Model of an ion on its first red and second blue sidebands with a Kerr term: which of two sectors lies lower

A doublet (σz = ±1, σ₊ = σ₋† = |↑⟩⟨↓|) couples to an untruncated oscillator a. In units of a's quantum,
H = a†a + 0.1σz + 0.1a†²a² + 0.6(aσ₊ + a†σ₋) + 0.4(a†²σ₊ + a²σ₋).
E₁ is the lowest energy among the states that H connects to |0,↓⟩ (no quanta), and E₂ the same for |0,↑⟩. Enclose E₂ − E₁.

Bounds are rounded outwards (lower ones down, upper ones up), and pivots are rounded down. Gaps come from the printed numbers.

First sector. aσ₊ annihilates |0,↓⟩, and a†²σ₊ and a†σ₋ alternately generate |0,↓⟩, |2,↑⟩, |3,↓⟩, |5,↑⟩, |6,↓⟩, …. In this chain d(n) = ⟨n|H|n⟩ and β(n) = ⟨n−1|H|n⟩², counting sites from 0.
|3j,↓⟩: d(2j) = 3j − 0.1 + 0.1(3j)(3j−1) = 0.9j² + 2.7j − 0.1, β(2j) = 0.36(3j).
|3j+2,↑⟩: d(2j+1) = (3j+2) + 0.1 + 0.1(3j+2)(3j+1) = 0.9j² + 3.9j + 2.3, β(2j+1) = 0.16(3j+2)(3j+1).
Thus d = −0.1, 2.3, 3.5, 7.1, 8.9, 13.7, 16.1, 22.1, … and β = 0, 0.32, 1.08, 3.2, 2.16, 8.96, 3.24, 17.6, ….

Second sector. a²σ₋ annihilates |0,↑⟩, and a†σ₋ and a†²σ₊ alternately generate |0,↑⟩, |1,↓⟩, |3,↑⟩, |4,↓⟩, |6,↑⟩, ….
|3j,↑⟩: d(2j) = 3j + 0.1 + 0.1(3j)(3j−1) = 0.9j² + 2.7j + 0.1, β(2j) = 0.16(3j)(3j−1).
|3j+1,↓⟩: d(2j+1) = (3j+1) − 0.1 + 0.1(3j+1)(3j) = 0.9j² + 3.3j + 0.9, β(2j+1) = 0.36(3j+1).
Thus d = 0.1, 0.9, 3.7, 5.1, 9.1, 11.1, 16.3, 18.9, … and β = 0, 0.36, 0.96, 1.44, 4.8, 2.52, 11.52, 3.6, ….

In the second sector, ψ = (50, −32, 9, −2) has Σψ² = 3609 and Σdψ² = 250 + 921.6 + 299.7 + 20.4 = 1491.7, and the links subtract 2(1600√0.36 + 288√0.96 + 18√1.44) ≥ 2527.5, so ⟨H⟩ ≤ (1491.7 − 2527.5)/3609 ≤ −0.287. For any weight q > 0, a link can lower the energy by at most qψ(n)² + (β/q)ψ(n−1)², by a completed square. So H ≥ diag R, with R(n) = d(n) − q(n) − β(n+1)/q(n+1) and q(0) = 0. In the first sector, q(2j) = 3j and q(2j+1) = 3j+2 give
R(2j) = 0.9j² + 2.7j − 0.1 − 3j − 0.16(3j+1) = 0.9j² − 0.78j − 0.26,
R(2j+1) = 0.9j² + 3.9j + 2.3 − (3j+2) − 0.36 = 0.9j² + 0.9j − 0.06.
Beyond site 3, R(n) ≥ R(4) = 1.78 ≥ x = −0.246, so there the pivots of H − x, eliminated inwards by p(n) = d(n) − x − β(n+1)/p(n+1), are at least q(n). From q(4) = 6, rounding down:
p(3): 7.346 − 2.16/6 → 6.986
p(2): 3.746 − 3.2/6.986 → 3.287
p(1): 2.546 − 1.08/3.287 → 2.217
p(0): 0.146 − 0.32/2.217 → 0.001
All are positive, so E₁ ≥ −0.246 > −0.287 ≥ E₂.

Conversely, for E₁, ψ = (50, −13, 4, −1) has Σψ² = 2686 and Σdψ² = −250 + 388.7 + 56 + 7.1 = 201.8, and the links subtract 2(650√0.32 + 52√1.08 + 4√3.2) ≥ 857.7, so ⟨H⟩ ≤ (201.8 − 857.7)/2686 ≤ −0.244. For E₂, q(2j) = 3j and q(2j+1) = 3j+1 give
R(2j) = 0.9j² + 2.7j + 0.1 − 3j − 0.36 = 0.9j² − 0.3j − 0.26,
R(2j+1) = 0.9j² + 3.3j + 0.9 − (3j+1) − 0.16(3j+2) = 0.9j² − 0.18j − 0.42.
Beyond site 4, R(n) ≥ R(5) = 2.82 ≥ x = −0.289, and from q(5) = 7:
p(4): 9.389 − 2.52/7 → 9.029
p(3): 5.389 − 4.8/9.029 → 4.857
p(2): 3.989 − 1.44/4.857 → 3.692
p(1): 1.189 − 0.96/3.692 → 0.928
p(0): 0.389 − 0.36/0.928 → 0.001
Hence 0.041 ≤ E₁ − E₂ ≤ −0.244 + 0.289 = 0.045.

With more digits, and the two gaps' sum relative to the splitting of about 0.0436:
last site kept | E₁ | E₂ | both gaps/splitting | decided | time
1 | [−0.247, −0.226] | [−0.307, −0.221] | 2.5 | no | 7 ms
2 | [−0.2456, −0.2420] | [−0.2893, −0.2824] | 0.24 | yes | 6 ms
3 | [−0.24442, −0.24428] | [−0.28833, −0.28737] | 0.025 | yes | 7 ms
4 | [−0.244384, −0.244370] | [−0.287970, −0.287944] | 9.2e-4 | yes | 6 ms
5 | [−0.24437752, −0.24437731] | [−0.2879613, −0.2879592] | 5.3e-5 | yes | 7 ms
So −0.0435840 ≤ E₂ − E₁ ≤ −0.0435816 from the last row, against 0.2 without the coupling. Comparing only the upper bounds gives the wrong order when the chains are cut after site 1. The last row's upper states have ⟨a†a⟩ ≈ 0.142 and ⟨σz⟩ ≈ −0.878, against ⟨a†a⟩ ≈ 0.355 and ⟨σz⟩ ≈ 0.421 (uncertified).

With the couplings scaled by λ:
λ | E₂ − E₁
0.25 | [0.180, 0.181]
0.5 | [0.126, 0.127]
0.75 | [0.0486, 0.0487]
1 | [−0.0436, −0.0435]
1.25 | [−0.140, −0.139]
1.5 | [−0.228, −0.227]
2 | [−0.312, −0.311]
Both levels are continuous in λ, so they cross between λ = 0.75 and 1.